Boundary terms in a cluster bound for the spinless t–V model on a chain with four-rings and four sites per cell at n = 1/2

Spinless fermions move on an infinite one-dimensional lattice with sites A, B, C and D in each cell. Each cell's bonds, with the far end's cell offset in brackets, are of four types:
  α: A–D
  β: B–C, C–B(1)
  γ: B–D
  δ: B–D(1), D–B(1)
Coordination numbers are 1 for A, 5 for B, 2 for C, and 4 for D.

  H = Σ_bonds [−t T_ij + V q_i q_j],

with T_ij = c†_i c_j + h.c. and q_i = n_i − ½. Here t = 1 and V = 3. There are n = 1/2 fermions per site, or 2 per cell, and e is the ground-state energy per site.

Take the cluster B0 C0 D0 A1 B1 C1 D1 B2 D2, with sites numbered 1 to 9 in that order. Sites are named by position, so B1 is site B of cell 1. Which equalities between the means of equivalent operators raise its lower bound on e most, starting from equal weights?

Bounds are rounded outwards (lower ones down, upper ones up). Gaps and percentages come from the printed numbers.

Averaging a ground state over the lattice's symmetries keeps its energy and gives equivalent terms equal means. So if a cluster operator h has the same total coefficient, for each type of term, as one cell of H, then 4e = ⟨h⟩, which is at least the lowest level λ of h over all sectors of particle number. Particle–hole symmetry makes a chemical potential unnecessary. A cluster's means refer to the lowest state of h, or to a mixture if there are several. The cluster has the bonds α 47, β 12 25 56 68, γ 13 57 89, δ 17 35 59 78. Equal weights give
  h = −T_47 − 0.5(T_12 + T_17 + T_25 + T_35 + T_56 + T_59 + T_68 + T_78) − (1/3)(T_13 + T_57 + T_89) + 3 q_4 q_7 + 1.5(q_1 q_2 + q_1 q_7 + q_2 q_5 + q_3 q_5 + q_5 q_6 + q_5 q_9 + q_6 q_8 + q_7 q_8) + (q_1 q_3 + q_5 q_7 + q_8 q_9),
and e ≥ −1.4140. The largest sector has 126 states. Some of the means that should agree are (uncertified)
  T_12 0.484, T_25 0.218;
  q_1 q_2 −0.228, q_2 q_5 −0.191;
  T_13 0.234, T_57 0.060;
  q_1 q_3 −0.201, q_5 q_7 −0.134;
  T_17 0.170, T_35 0.290;
  q_1 q_7 −0.140, q_3 q_5 −0.214.

Upper bounds come from trial states. Uncorrelated sites, filled at random, have energy 0. A Hartree–Fock state with about equal densities on equivalent sites gives e ≤ −1.3066. A matrix-product state of bond dimension 16 gives e ≤ −1.3084. A gap is the distance from a lower bound to −1.3084, relative to the energy 1.3084 gained over the uncorrelated sites.

If operators F and G are equivalent in the lattice, a multiple of F − G may be added to h, and the best one forces ⟨F⟩ = ⟨G⟩. Below, operators are averaged over the permutations generated by (1 8)(2 6)(3 9). For the five types of operator whose means disagree most, among simple ones on up to three orbitals, imposing just the most violated relation gives
  T_12 − T_25, with mean 0.266: e ≥ −1.4035;
  T_13 − T_57, with mean 0.174: e ≥ −1.4087;
  T_35 − T_17, with mean 0.120: e ≥ −1.4102;
  q_1 q_7 − q_3 q_5, with mean 0.074: e ≥ −1.3850;
  q_5 q_7 − q_1 q_3, with mean 0.067: e ≥ −1.3918.
Each step below makes such trials and keeps the best, reoptimizing all coefficients. An arrow is a translation, and ~ another symmetry.
step | F | G | their sites | ⟨F⟩, ⟨G⟩ before | both after | lower bound | its rise as a share of the starting gap
1 | q_1 q_7 | q_3 q_5 | B0 D1 ~ D0 B1 | −0.140, −0.214 | −0.187 | −1.3850 | 27%
2 | q_5 q_7 | q_1 q_3 | B1 D1 → B0 D0 | −0.148, −0.213 | −0.173 | −1.3650 | 19%
3 | T_12 | T_25 | B0 C0 ~ C0 B1 | 0.489, 0.230 | 0.298 | −1.3385 | 25%
4 | T_13 | T_57 | B0 D0 → B1 D1 | 0.288, 0.075 | 0.153 | −1.3310 | 7.1%
5 | q_2 q_5 | q_1 q_2 | C0 B1 ~ B0 C0 | −0.202, −0.225 | −0.216 | −1.3233 | 7.3%
6 | q_1 T_23 | q_5 T_27 | B0 C0 D0 ~ B1 C0 D1 | 0.003, −0.006 | −0.003 | −1.3228 | 0.5%
7 | q_7 T_23 | q_3 T_27 | D1 C0 D0 ~ D0 C0 D1 | −0.012, −0.018 | −0.014 | −1.3221 | 0.7%
8 | T_17 | T_35 | B0 D1 ~ D0 B1 | 0.208, 0.184 | 0.195 | −1.3219 | 0.2%

At step 2 the largest mismatch, 0.197 between T_13 and T_57, would have gained 0.0060, against 0.0200 for the one kept. Steps 6 and 7 bring in operators that h did not contain. Rounded to three decimals, the final certificate adds to h
  0.734(q_1 q_7 − q_3 q_5) + 3.688(q_5 q_7 − q_1 q_3) + 0.538(T_12 − T_25) + 0.522(T_13 − T_57) + 3.617(q_2 q_5 − q_1 q_2) + 1.184(q_1 T_23 − q_5 T_27) + 0.865(q_7 T_23 − q_3 T_27) + 0.079(T_17 − T_35).
With 0, 1, 2, … fermions the lowest levels are about 4.50, −2.95, −5.287, −5.287, −5.287, −5.287, −5.287, −5.287, −2.95, 4.50. The proved minimum gives e ≥ −5.2873/4 ≥ −1.3219.

Optimizing the weights of H's terms imposes 6 relations and gives −1.3231. Whole families add to that:
family | more relations | lower bound | share of that gap closed
+ q_k T_ij | 5 | −1.3218 | 8.8%
+ the families on up to two orbitals together | 1 | −1.3231 | 0%
+ the families on up to three orbitals together | 6 | −1.3215 | 11%
The single family's largest mismatch at the optimized weights is q_1 T_23 0.003 against q_5 T_27 −0.006.
The family q_i q_j, with one relation, gains next to nothing alone and has no row. The last row took 0.2 s from a warm start, and the eight chosen relations reach 99.6% of its gain over their starting point.

The gap 0.0131 of the best bound splits among the terms of H by the difference of their uncertified means:
term | coefficient per site | mean in the bound | in the best trial state | part of the gap
T_ij on α bonds | −0.25 | 0.4756 | 0.4250 | 0.0127
q_i q_j on α bonds | 0.75 | −0.2356 | −0.2388 | −0.0024
T_ij on β bonds | −0.5 | 0.2893 | 0.2482 | 0.0206
q_i q_j on β bonds | 1.5 | −0.2156 | −0.2224 | −0.0102
T_ij on γ bonds | −0.25 | 0.1481 | 0.1520 | −0.0010
q_i q_j on γ bonds | 0.75 | −0.1863 | −0.1977 | −0.0086
T_ij on δ bonds | −0.5 | 0.1923 | 0.1628 | 0.0148
q_i q_j on δ bonds | 1.5 | −0.1900 | −0.1985 | −0.0128

Result: −1.3215 ≤ e ≤ −1.3084, a gap of 1.0%. The lower bound comes from adding the families on up to three orbitals together, by a separate certificate that is not shown.